The 5dσ level of FH⁹⁺ at R = 1.5 bohr

An electron in ℝ³ has H = −½Δ − 9/r_A − 1/r_B in atomic units, with A and B fixed 1.5 apart. In ξ = (r_A+r_B)/1.5 and η = (r_B−r_A)/1.5, 5dσ has axial angular momentum m = 0, 2 nodes in ξ and 2 nodes in η. We enclose the 5dσ eigenvalue E.

Bounds are rounded outwards (lower ones down, upper ones up). Gaps and percentages come from the printed numbers, unless stated otherwise.

At R = 0 the level is the 5d state of charge 10, at −2. 3sσ, 4pσ and 5dσ never cross, so at large R they end at −9/2 (n = 3 on A), −81/32 (n = 4 on A) and −81/50 (n = 5 on A), 5dσ with parabolic numbers n₁ = 2, n₂ = 2.

With E = −(8/9)p², 2r_Ar_B(H−E) splits into
X = −∂(ξ²−1)∂ + p²(ξ²−1) − 15ξ on ξ > 1 and Y = −∂(1−η²)∂ + p²(1−η²) − 12η on |η| < 1.
Let α be X's third eigenvalue, and β Y's third. Both grow with p, and they cancel at the p of 5dσ. So any p and λ with α ≥ λ ≥ −β prove E ≥ −(8/9)p², and the reverse inequalities prove the reverse.

For a lower bound take p = 1.51 and λ = −9.55, and put ν = 15/2p = 750/151 and x = 3.02(ξ−1). Expand in Laguerre functions, f = e^(−x/2) Σ cₖLₖ(x). X is the diagonal 6.04(k+1/2) − ν(ν−1) − 15, plus D†D with D = x d/dx + x/2 − 599/151. D†D is a sum of squares that link neighbouring k. Dropping the squares that reach k ≥ 5 can only lower X + 9.55. It leaves a diagonal tail ≥ 8.06 and this form, exact in the proof and rounded here:
−22.13c₀² − 16.09c₁² − 10.05c₂² − 4.013c₃² + 2.027c₄² + (3.967c₀ + c₁)² + (2.967c₁ + 2c₂)² + (1.967c₂ + 3c₃)² + (0.9669c₃ + 4c₄)².
Gaussian elimination, here and below on the exact form, gives the pivots −6.40 (c₀), −3.83 (c₁), 7.01 (c₂), 0.953 (c₃), 2.33 (c₄). Each negative one counts an eigenvalue under λ, and with 2 negative pivots, α ≥ −9.55.

On series Σ (2l+1)uₗPₗ(η) of Legendre polynomials, Y − 9.55 has the form Σ [(2l+1)(l²+l−21.55)uₗ² + 12(l+1)(uₗ−uₗ₊₁)² + 2.2801(l+1)(l+2)(uₗ−uₗ₊₂)²/(2l+3)]. Dropping the squares that reach l ≥ 8 leaves a tail ≥ 50.45 and this symmetric 8×8 band matrix:
l | diagonal | to l+1 | to l+2 | pivot
0 | −8.030 | −12 | −1.520 | −8.03
1 | −19.91 | −24 | −2.736 | −1.98
2 | −12.32 | −36 | −3.909 | 226
3 | 24.95 | −48 | −5.067 | 28.6
4 | 104.2 | −60 | −6.218 | 23.1
5 | 237.4 | −72 | −7.366 | 33.4
6 | 428.1 | −84 | – | 182
7 | 608.1 | – | – | 547
With 2 negative pivots, β ≥ 9.55 and E ≥ −(8/9)(1.51)² ≥ −2.027.

For an upper bound keep every square, but set the coefficients with k ≥ 5 or l ≥ 8 to zero, which can only raise α and β. At p = 1.5, λ = −9.6 and ν = 5, X + 9.6 gives
−22.4c₀² − 16.4c₁² − 10.4c₂² − 4.4c₃² + 1.6c₄² + (4c₀ + c₁)² + (3c₁ + 2c₂)² + (2c₂ + 3c₃)² + (c₃ + 4c₄)²,
with pivots −6.40 (c₀), −3.90 (c₁), 6.83 (c₂), 0.330 (c₃), −30.9 (c₄), so α < −9.6. Y − 9.6 gives Σ [(2l+1)(l²+l−21.6)uₗ² + 12(l+1)(uₗ−uₗ₊₁)² + 2.25(l+1)(l+2)(uₗ−uₗ₊₂)²/(2l+3)]:
l | diagonal | to l+1 | to l+2 | pivot
0 | −8.1 | −12 | −1.5 | −8.10
1 | −20.1 | −24 | −2.7 | −2.32
2 | −12.64 | −36 | −3.857 | 192
3 | 24.5 | −48 | −5 | 27.0
4 | 103.6 | −60 | −6.136 | 17.6
5 | 236.7 | −72 | −7.269 | −34.7
6 | 435.7 | −84 | – | 700
7 | 712.8 | – | – | 708
With 3 negative pivots, β < 9.6 and E < −2.000.

Keeping N Laguerre and L Legendre terms, and tuning p, gives these bounds on E. The spreads are the distances between the two bounds on α, and on β, at the true p.
N | L | α spread | β spread | lower | upper | gap/(−E) | time
0 | 0 | – | – | −6.15 | none | – | 7 ms
4 | 4 | 0.2 | 3 | −2.23 | −1.85 | 19% | 7 ms
4 | 6 | 0.2 | 0.2 | −2.047 | −1.994 | 2.6% | 7 ms
5 | 8 | 8×10⁻⁶ | 0.0007 | −2.021489 | −2.021411 | 0.0039% | 7 ms
5 | 10 | 8×10⁻⁶ | 4×10⁻⁷ | −2.02141597 | −2.02141501 | 4.7×10⁻⁵% | 7 ms
6 | 10 | 2×10⁻⁷ | 4×10⁻⁷ | −2.021415748 | −2.021415683 | 3.2×10⁻⁶% | 7 ms
The first row, with no squares, solves 10p + 7.5/p − 56.25/p² = 21. With long cuts but one whole group of squares omitted, the bound is −4.27 without 12(1−η) (111% too low), −2.89 without D†D (43% too low) and −2.21 without p²(1−η²) (9.3% too low).

Uncertified, the eigenfunctions of X and Y for 5dσ have ⟨ξ⟩ = 2.363, ⟨ξ²⟩ = 8.187, ⟨η⟩ = −0.144 and ⟨η²⟩ = 0.379. So ⟨1/r_A⟩ = (4/3)(2.363 − 0.144)/(8.187 − 0.379) = 0.379, ⟨1/r_B⟩ = (4/3)(2.363 + 0.144)/(8.187 − 0.379) = 0.428. Their unrounded values give ⟨−½Δ⟩ = 1.82 and, by the virial theorem, dE/dR = 0.14.

Going through the components of 5d, cuts that reach a gap of 0.01% before rounding give:
level | ξ, η nodes | p | N | L | E
5dσ | 2, 2 | 1.5 | 5 | 8 | [−2.0215, −2.0214]
5dπ | 2, 1 | 1.5 | 5 | 7 | [−1.9362, −1.9360]
5dδ | 2, 0 | 1.5 | 5 | 6 | [−1.8923, −1.8922]
This proves 5dσ < 5dπ < 5dδ.